Testing a trial state with one node for a cosh-type well on the line

(a) A particle on the line has H = −d²/dx² + V with V = 4 cosh²x − 4 sech⁴x (ħ²/2m = 1). E₀ < E₁ < … are its levels among even states. Put y = sech²x ∈ (0, 1], so that y′ = −2y tanh x, tanh²x = 1 − y and V = 4/y − 4y². The state ψ = (y − 4/5)φ with φ = sech⁴x has as many nodes as the eigenfunction of E₁, and mean energy C. Prove or refute the claim E₁ ≤ C.
(b) As in (a), with V = 4 cosh²x − 10 sech⁴x (which becomes 4/y − 10y²) and ψ = (y − 5/6)φ.

Bounds are rounded outwards (lower ones down, upper ones up), and C is rounded towards E₁. Gaps and percentages come from the rounded numbers as printed.

(a) The variational principle covers the trial state only if it is orthogonal to the exact lowest state. Here ψ′/φ = (16/5 − 6y) tanh x. Averaging over the normalized φ², ⟨yⁿ⁺¹⟩/⟨yⁿ⟩ = 2(n + 4)/(2n + 9), so ⟨1/y⟩ = 7/6, ⟨y⟩ = 8/9, ⟨y²⟩ = 80/99, ⟨y³⟩ = 320/429 and ⟨y⁴⟩ = 896/1287. Then
  norm = ⟨16/25 − 8y/5 + y²⟩ = 16/25 − 64/45 + 80/99 = 64/2475
  kinetic = ⟨256/25 − 1216y/25 + 372y²/5 − 36y³⟩ = 256/25 − 9728/225 + 1984/33 − 3840/143 = 8768/32175
  potential = ⟨64/(25y) − 32/5 + 4y − 64y²/25 + 32y³/5 − 4y⁴⟩ = 224/75 − 32/5 + 32/9 − 1024/495 + 2048/429 − 3584/1287 = 224/3575
so C = (8768/32175 + 224/3575)/(64/2475) = 337/26 < 12.962.

The Pöschl–Teller potential V₀ = −20y has levels eₙ = −(4 − 2n)² for n < 2, and a continuum from 0. Since
  y(V − V₀ − 17) = 4 − 17y + 20y² − 4y³ = (y − 1/2)²(16 − 4y) ≥ 0
min–max gives E₁ ≥ −4 + 17 = 13. That exceeds C, so the claim is false.

A second Ritz value is always an upper bound. Take φ = sech³x and the orthogonal χ = (y − 6/7)φ. Matrix elements are taken as (g, Hh) = ∫(g′h′ + Vgh). Averaging over the normalized φ², ⟨yⁿ⁺¹⟩/⟨yⁿ⟩ = 2(n + 3)/(2n + 7), so ⟨1/y⟩ = 5/4, ⟨y⟩ = 6/7, ⟨y²⟩ = 16/21, ⟨y³⟩ = 160/231 and ⟨y⁴⟩ = 640/1001. Then
  (φ, Hφ) = ⟨4/y + 9 − 9y − 4y²⟩ = 5 + 9 − 54/7 − 64/21 = 68/21
  (φ, Hχ) = ⟨−24/(7y) − 26/7 + 159y/7 − 81y²/7 − 4y³⟩ = −30/7 − 26/7 + 954/49 − 432/49 − 640/231 = −190/1617
  (χ, Hχ) = ⟨144/(49y) − 12/49 − 1388y/49 + 2341y²/49 − 127y³/7 − 4y⁴⟩ = 180/49 − 12/49 − 8328/343 + 37456/1029 − 20320/1617 − 2560/1001 = 62560/147147
  ‖χ‖² = ⟨36/49 − 12y/7 + y²⟩ = 36/49 − 72/49 + 16/21 = 4/147
The Ritz values solve (E − 68/21)(E − 15640/1001) = 9025/17787, so E₀ ≤ 4046/429 − √((18598/3003)² + 9025/17787) < 3.198 and E₁ ≤ 4046/429 + √((18598/3003)² + 9025/17787) < 15.666.

So 13.000 ≤ E₁ ≤ 15.666, a gap of 22% of the spacing E₁ − E₀ (12.0). Numerically (uncertified) E₁ ≈ 15.1289. On the same scale the lower bound misses it by 18%, and the upper by 4.5%.

(b) Here ψ′/φ = (10/3 − 6y) tanh x. Averaging over the normalized φ², ⟨yⁿ⁺¹⟩/⟨yⁿ⟩ = 2(n + 4)/(2n + 9), so ⟨1/y⟩ = 7/6, ⟨y⟩ = 8/9, ⟨y²⟩ = 80/99, ⟨y³⟩ = 320/429 and ⟨y⁴⟩ = 896/1287. Then
  norm = ⟨25/36 − 5y/3 + y²⟩ = 25/36 − 40/27 + 80/99 = 25/1188
  kinetic = ⟨100/9 − 460y/9 + 76y² − 36y³⟩ = 100/9 − 3680/81 + 6080/99 − 3840/143 = 2780/11583
  potential = ⟨25/(9y) − 20/3 + 4y − 125y²/18 + 50y³/3 − 10y⁴⟩ = 175/54 − 20/3 + 32/9 − 5000/891 + 16000/1287 − 8960/1287 = −277/23166
so C = (2780/11583 − 277/23166)/(25/1188) = 3522/325 < 10.84.

The Pöschl–Teller potential V₀ = −99y/4 has levels eₙ = −(9/2 − 2n)² for n < 9/4, and a continuum from 0. Since
  y(V − V₀ − 107/6) = 4 − 107y/6 + 99y²/4 − 10y³ = (y − 1/2)²(32/3 − 10y) + (49/12)(y − 4/7)² ≥ 0
min–max gives E₁ ≥ −25/4 + 107/6 = 139/12. That exceeds C, so the claim is false.

Take φ = (sech x)^(7/2) and the orthogonal χ = (y − 7/8)φ. Averaging over the normalized φ², ⟨yⁿ⁺¹⟩/⟨yⁿ⟩ = (2n + 7)/(2(n + 4)), so ⟨1/y⟩ = 6/5, ⟨y⟩ = 7/8, ⟨y²⟩ = 63/80, ⟨y³⟩ = 231/320 and ⟨y⁴⟩ = 429/640. Then
  (φ, Hφ) = ⟨4/y + 49/4 − 49y/4 − 10y²⟩ = 24/5 + 49/4 − 343/32 − 63/8 = −247/160
  (φ, Hχ) = ⟨−7/(2y) − 215/32 + 959y/32 − 21y²/2 − 10y³⟩ = −21/5 − 215/32 + 6713/256 − 1323/160 − 231/32 = −47/256
  (χ, Hχ) = ⟨49/(16y) + 609/256 − 10001y/256 + 1801y²/32 − 51y³/4 − 10y⁴⟩ = 147/40 + 609/256 − 70007/2048 + 113463/2560 − 11781/1280 − 429/64 = 2921/10240
  ‖χ‖² = ⟨49/64 − 7y/4 + y²⟩ = 49/64 − 49/32 + 63/80 = 7/320
The Ritz values solve (E + 247/160)(E − 2921/224) = 11045/7168, so E₀ ≤ 3219/560 − √((8167/1120)² + 11045/7168) < −1.64 and E₁ ≤ 3219/560 + √((8167/1120)² + 11045/7168) < 13.15.

So 11.58 ≤ E₁ ≤ 13.15, a gap of 11% of the spacing E₁ − E₀ (14.5). Numerically (uncertified) E₁ ≈ 12.870. On the same scale the lower bound misses it by 8.9%, and the upper by 1.9%.